Intermediate Hamiltonians for the Tietz potential

In the continuum in three dimensions, H = −½∇² + V(r) in atomic units, with V(r) = −60/(r(1 + 2r)²). Bound the lowest level E with ℓ = 2 and with ℓ = 3, by splitting off a solvable Coulomb Hamiltonian H₀ and projecting the rest on N functions. Errors, in brackets, are relative to the binding energy.

Bounds are rounded outwards (lower ones down, upper ones up), and the Sturmians' κ and Z in the safe direction. Errors come from the printed numbers.

Write H = H₀ + W with W > 0. By Cauchy–Schwarz, W ≥ Σ|i⟩(B⁻¹)ᵢⱼ⟨j| for any N functions, where Bᵢⱼ = ⟨i|1/W|j⟩. Bazley takes H₀'s lowest eigenstates, so the levels are bounded below by those of an N×N matrix, but capped at the first level of H₀ that is left out. Ritz's upper bound uses ⟨i|W|j⟩ in place of B⁻¹. Integrals and eigenvalues are enclosed in interval arithmetic, and errors are measured from the middle of a validated node count's interval. The tables give that matrix's lowest eigenvalue, the cap, and the resulting bounds.

For ℓ = 2, −47.6948 < E < −47.6947, and the next level is between −6.792 and −6.791. The base potential −60/r leaves W = 240(1 + r)/(1 + 2r)². H₀'s levels begin −200, −112.5 and −72, and its first two reduced radial functions are r³e^(−20r) and (1 − 5r)r³e^(−15r). In the first, ⟨1/W⟩ ≈ 0.00647365, whose inverse 154.472 replaces ⟨W⟩ ≈ 157.355. For N = 2, with normalized functions, B ≈ [[0.006473648, −0.0007822153], [−0.0007822153, 0.008951048]] and B⁻¹ ≈ [[156.1209, 13.64311], [13.64311, 112.9110]].
N | matrix's lowest | cap | lower | Ritz | lower, next level
1 | −45.53 | −112.5 | −112.5 (136%) | −42.6 (11%) | −113 (1560%)
2 | −47.7444 | −72 | −72.0 (51%) | −47.48 (0.45%) | −72.0 (960%)
3 | −47.7553 | −50 | −50.0 (4.8%) | −47.56 (0.28%) | −50.0 (636%)
4 | −47.7558 | −1800/49 | −47.756 (0.13%) | −47.595 (0.21%) | −36.8 (442%)
6 | −47.7536 | −200/9 | −47.754 (0.12%) | −47.618 (0.16%) | −22.3 (228%)
The cap sets the lower bound on E at N = 1, 2 and 3.

Bound Coulomb states are not complete, but the Sturmians Sₙ, which are r³ e^(−κr) times Laguerre polynomials orthonormal in the weight 1/r, are. With a base −Z/r, they make H₀ + ½κ² diagonal, with entries κ(n + 3) − Z for n = 0, 1, …. Projecting W on Sₙ/r then proves E ≥ −½κ² if that diagonal plus B⁻¹ is positive, and no omitted entry is negative. Any Z ≥ 60 keeps W positive, and Z is taken about as large as the omitted entries allow. The Ritz column uses its own κ, at which −½κ² is its result. For N = 1, κ = 15 and Z = 60 give the entries −15 and 0, and B⁻¹ ≈ 26.1924 lifts the first to 11. For N = 2, κ = 12 and Z = 60 give the entries −24, −12 and 0. Then B ≈ [[0.0333121, 0.00790477], [0.00790477, 0.0334799]], and the sum [[7.80081, −7.50833], [−7.50833, 19.6414]] has determinant 97.
N | κ | Z | lower | Sturmian Ritz | time
1 | 15 | 60 | −112.5 (136%) | none found | 30 ms
2 | 12 | 60 | −72.0 (51%) | −36.2 (24%) | 0.2 s
3 | 10 | 60 | −50.0 (4.8%) | −44.0 (7.7%) | 0.3 s
4 | 9.785 | 68.4 | −47.88 (0.39%) | −46.4 (2.7%) | 0.5 s
6 | 9.7681 | 87 | −47.708 (0.028%) | −47.57 (0.26%) | 1 s
From below, six Sturmians beat the best result with six bound states.

For ℓ = 3, −1.48172 < E < −1.48171. With the base −60/r, H₀'s levels begin −112.5, −72 and −50, and its first two reduced radial functions are r⁴e^(−15r) and (1 − 3r)r⁴e^(−12r). In the first, ⟨1/W⟩ ≈ 0.00822348, whose inverse 121.603 replaces ⟨W⟩ ≈ 125.130. For N = 2, with normalized functions, B ≈ [[0.0082234836, −0.0012759669], [−0.0012759669, 0.011529443]] and B⁻¹ ≈ [[123.7276, 13.69297], [13.69297, 88.24986]].
N | matrix's lowest | cap | lower | Ritz
1 | 9.10 | −72 | −72.0 (4760%) | 12.7 (957%)
2 | −0.183 | −50 | −50.0 (3270%) | 0.12 (108%)
3 | −1.271 | −1800/49 | −36.8 (2380%) | −1.19 (20%)
4 | −1.4571 | −225/8 | −28.2 (1800%) | −1.448 (2.3%)
6 | −1.482367 | −18 | −18.0 (1110%) | −1.4794 (0.16%)
The cap sets the lower bound on E at N = 1, 2, 3, 4 and 6.

With Sturmians, the entries are κ(n + 4) − Z. For N = 1, κ = 12 and Z = 60 give the entries −12 and 0, and B⁻¹ ≈ 35.9662 lifts the first to 24. For N = 2, κ = 10 and Z = 60 give the entries −20, −10 and 0. Then B ≈ [[0.02556605, 0.003920042], [0.003920042, 0.02571120]], and the sum [[20.0507, −6.10630], [−6.10630, 29.8245]] has determinant 560.
N | κ | Z | lower | Sturmian Ritz | time
1 | 12 | 60 | −72.0 (4760%) | none found | 40 ms
2 | 10 | 60 | −50.0 (3270%) | none found | 80 ms
3 | 8.58 | 60 | −36.9 (2390%) | none found | 0.1 s
4 | 7.5 | 60 | −28.2 (1800%) | none found | 0.2 s
6 | 6 | 60 | −18.0 (1110%) | none found | 0.5 s
From below, these Sturmians don't beat the best result with six bound states.